Barta's bound for the XXZ model on a ring of 6 with a dangling site on each vertex

For 12 spins 1/2, H = Σ (SᵢˣSⱼˣ + SᵢʸSⱼʸ + 0.5 SᵢᶻSⱼᶻ) over 12 bonds: 1–2, 1–6, 1–7, 2–3, 2–8, 3–4, 3–9, 4–5, 4–10, 5–6, 5–11, 6–12. Bound the lowest energy E with total Sᶻ = 0, and the step from E to the lowest energy with Sᶻ = 1.

Bounds are rounded outwards (lower ones down, upper ones up) unless marked “about”. Errors and the step's range come from the printed bounds.

Rotating the sublattice {1,3,5,8,10,12} by π about z (Marshall) makes every exchange element −1/2, so E ≥ min Hψ/ψ for any ψ > 0 on the 924 configurations with 6 spins down. If a counts antiparallel bonds, ψ = 1 has Hψ/ψ = 1.5 − 0.75a. As a is at most 12 and averages 12×2×6×6/(12×11) = 72/11, −7.5 ≤ E ≤ −3.409.

Take ψ = tᵃ with t = 1.24. Exchanging an antiparallel bond's spins adds −½t^(the change in a) to the diagonal energy. The worst configuration at each a:
a | configurations | down spins of the worst | Hψ/ψ
12 | 2 | {2,4,6,7,9,11} | −1.5 − ½(6t⁻² + 6t⁻⁴) ≥ −4.721
10 | 48 | {3,5,6,7,8,10} | −1 − ½(5 + 4t⁻² + t⁻⁴) ≥ −5.013
8 | 300 | {3…8} | −0.5 − ½(2t² + 6) ≥ −5.038
6 | 430 | {1…6} | −½(6t²) ≥ −4.613
4 | 138 | {1,2,3,4,7,10} | 0.5 − ½(2t⁴ + 2t²) ≥ −3.402
2 | 6 | {1,2,3,7,8,9} | 1 − ½(2t⁴) ≥ −1.365
So E ≥ −5.038. Raising t worsens the row a = 8, and lowering it a = 10. Numerically, those values of a hold 41% and 44% of the true state's weight.

For comparison, a star of d bonds with Sᶻ = m has its lowest level at −Δ/4 − ½√((d+1)²/4 + (Δ² − 1)m²) if |m| ≤ (d − 1)/2, where Δ = 0.5 is the zz coupling. Its polarized states, at Δd/4, lie higher. H is the sum of the stars of 1 and 3 bonds around {1,3,5,8,10,12}, with the minima −0.125 − 2/4 and −0.125 − 4/4, so E ≥ −3×0.625 − 3×1.125 = −5.25.

The eigenvector certifies −4.37023 ≤ E ≤ −4.37022. Barta's and Rayleigh's bounds, each optimized, with parameters counted after symmetry and errors relative to that upper end:
  tᵃ (1 parameter): −5.026 (15%) and −4.091 (6.4%)
  a factor per bond (2 parameters): −4.610 (5.5%) and −4.252 (2.7%)
  + pairs at distance 2 (4 parameters): −4.545 (4.0%) and −4.289 (1.9%)
  + all pairs (8 parameters): −4.505 (3.1%) and −4.345 (0.58%)
Rayleigh's best t is about 1.398, and at its unrounded value Barta's bound is about −5.9.

With 5 spins down, such functions give [−4.272, −4.096]. So by them alone the step lies between −4.272 + 4.345 = 0.073 and −4.096 + 4.505 = 0.409. That sector's eigenvector certifies [−4.11339, −4.11338], and the two eigenvectors narrow the difference to [0.25683, 0.25685].